A moment hierarchy for spins 1/2 and 1 on a tetrakis hexahedron

Sites 1, 3, 5, 8, 11, 13 have spin s = 1; sites 2, 4, 6, 7, 9, 10, 12, 14 have spin s = 1/2. H = Σ J Sᵢ·Sⱼ over 36 bonds:
J = 2 on the path 1–2–…–6, the path 10–11–…–14, 1–4, 1–6, 1–7, 2–13, 3–10, 3–12, 5–9, 5–10, 6–8, 7–8, 7–13, 8–9, 8–14, 9–11, 11–14
J = 1 on 2–4, 2–7, 2–12, 4–6, 4–10, 6–7, 6–9, 7–14, 9–10, 9–14, 10–12, 12–14
It has 186,624 states and 48 site symmetries. Enclose its ground-state energy E₀.

Bounds, including those in the coupled state's steps, are rounded outwards (lower ones down, upper ones up). Gaps and percentages come from the printed bounds.

Luttinger–Tisza. As a matrix, J + diag(μ) ⪰ 0 for μ = 4.9 on {1,3,5,8,11,13} and 6.8 on {2,4,6,7,9,10,12,14}. Then H + ½Σ μSᵢ² is a sum of squares, and E₀ ≥ −½Σ μ s(s+1) = −½(6×4.9×2 + 8×6.8×0.75) ≥ −49.800. With s² instead, unentangled states have ⟨H⟩ ≥ −21.500.

Or split H into solvable pieces and their symmetry images, and add up the minima. S(A) sums the spins on the sites A:
  0.5 S₂·S(1,3,4,13) ≥ −0.5×(1/2)×(7/2 + 1) = −1.125 [24 images]
  0.5 S₂·S(1,3,13) ≥ −0.5×(1/2)×(3 + 1) = −1 [8 images]
Pairs in several pieces get their full J: 4×0.5 = 2 on 1–2; 2×0.5 = 1 on 2–4 (and pairs equivalent by symmetry). So E₀ ≥ −24×1.125 − 8×1 = −35. Luttinger–Tisza's optimum would make 0.5 S₂·S(1,3,13) ≈ −1.84, below its minimum.

From above, couple spins of sizes a and b to c (a ⊗ b → c), step by step. In a coupled state Sᵢ acts as gᵢS(A) (projection theorem), with g = 1 at first. Joining A to B adds the energy K times the product S(A)·S(B), where K = Σ J gᵢgⱼ over the bonds between them:
  Align S(1,8,13) to 3: g = 1/3.
  Align S(2,12) to 1: g = 1/2, inner bonds 1×0.25 = 0.25.
  Align S(4,6,9,10) to 2: g = 1/4, inner bonds 4×1×0.25 = 1.
  S(1,8,13) with S₇, 3 ⊗ 1/2 → 5/2: product (8.75 − 12 − 0.75)/2 = −2, K = 3×2×(1/3) = 2, energy −4; g scales by (12 − 2)/8.75 = 8/7 and −1/7.
  S(1,7,8,13) with S₁₁, 5/2 ⊗ 1 → 7/2: product (15.75 − 8.75 − 2)/2 = 2.5, K = 0, energy 0; g scales by (8.75 + 2.5)/15.75 = 5/7 and 2/7.
  S(1,7,8,11,13) with S₁₄, 7/2 ⊗ 1/2 → 3: product (12 − 15.75 − 0.75)/2 = −2.25, K = 1×(−5/49) + 2×2×(40/147) + 2×(2/7) = 229/147, energy −687/196; g scales by (15.75 − 2.25)/12 = 9/8 and −1/8.
  S(1,7,8,11,13,14) with S₃, 3 ⊗ 1 → 4: product (20 − 12 − 2)/2 = 3, K = 0, energy 0; g scales by (12 + 3)/20 = 3/4 and 1/4.
  S(1,3,7,8,11,13,14) with S(2,12), 4 ⊗ 1 → 3: product (12 − 20 − 2)/2 = −5, K = 3×2×(45/196)×(1/2) + 2×2×(1/4)×(1/2) + 1×(−135/1568)×(1/2) + 2×(27/112)×(1/2) + 1×(−3/32)×(1/2) = 2101/1568, energy < −6.6996; g scales by (20 − 5)/12 = 5/4 and −1/4.
  S(1,2,3,7,8,11,12,13,14) with S₅, 3 ⊗ 1 → 4: product (20 − 12 − 2)/2 = 3, K = 0, energy 0; g scales by (12 + 3)/20 = 3/4 and 1/4.
  S(1,2,3,5,7,8,11,12,13,14) with S(4,6,9,10), 4 ⊗ 2 → 2: product (6 − 20 − 6)/2 = −10, K > 1.301837, energy < −13.0183.
So E₀ ≤ 0.25 + 1 − 4 − 687/196 − 6.6996 − 13.0183 < −25.973, with S = 2.

Matrix-product states of spin 2 keeping 10, 30, 100 and 153 multiplets (2 s) certify E₀ ≤ −27.860, −28.144, −28.154 and −28.154. From below, minimize ⟨H⟩ over moments that obey ⟨O†O⟩ ≥ 0 for O in a growing span of operators, and two commutator conditions that any ground state meets. Quadratics are Sᵢ·Sⱼ, Sᵢ×Sⱼ and the symmetric traceless tensors SᵢᵃSⱼᵇ (also with i = j). Gaps are relative to the best trial energy, −28.154:
  the identity and the 14 spins, which is Luttinger–Tisza with the best μ (7 moments, <0.1 s): E₀ ≥ −49.788, gap 77%
  + quadratics on the 36 bonds (61 moments, 0.1 s): E₀ ≥ −29.478, gap 4.7%
  + quadratics on 84 pairs within distance 2 (120 moments, 0.2 s): E₀ ≥ −28.498, gap 1.2%
  + quadratics on all 91 pairs (120 moments, 0.2 s): E₀ ≥ −28.402, gap 0.88%
  + ⟨[H, Sᵢ·Sⱼ×Sₖ]⟩ = 0 (120 moments, 0.1 s): E₀ ≥ −28.400, gap 0.87%
  + ⟨[O†, [H, O]]⟩ ≥ 0 (120 moments, 0.6 s): E₀ ≥ −28.318, gap 0.58%
  + Sᵢ(Sⱼ·Sₖ) and Sᵢ·Sⱼ×Sₖ on connected sites (927 moments, 2 s): E₀ ≥ −28.186, gap 0.11%
So −2.0133 ≤ E₀/14 ≤ −2.0110. Entanglement gains at least −21.5 + 28.154 = 6.654, and the enclosure's width, 0.032, is 0.48% of that.

The quadratics gain 21.386 in reaching −28.402. That bound falls to −28.992 (3% of the gain lost) without Sᵢ·Sⱼ, falls to −29.557 (5% of the gain lost) without Sᵢ×Sⱼ and falls to −28.408 (under 1% of the gain lost) without the tensors.

Uncertified mean ⟨Sᵢ·Sⱼ⟩ in the last relaxation (trial state in brackets):
  distance 1: −0.642 (−0.642) on 24 pairs like 1–2, 0.220 (0.220) on 12 pairs like 2–4
  distance 2: 0.880 (0.881) on 12 pairs like 1–3, −0.376 (−0.379) on 24 pairs like 1–9, 0.192 (0.193) on 12 pairs like 2–6
  distance 3: 0.764 (0.769) on 3 pairs like 1–11, 0.165 (0.166) on 4 pairs like 2–9
The pieces' gap of 24% arises as the trial state's unrounded correlations give 0.5 S₂·S(1,3,4,13) ≈ −0.85 against −1.125 and 0.5 S₂·S(1,3,13) ≈ −0.96 against −1.

With ⟨H⟩ at most the trial energy, quadratics and commutators certify that in any ground state ⟨Sᵢ·Sⱼ⟩, averaged over the 12 pairs like 2–4, is in [0.201, 0.226], out of [−0.75, 0.25]. Likewise 5.6 ≤ S(S+1) ≤ 6.5, so the total spin is 2.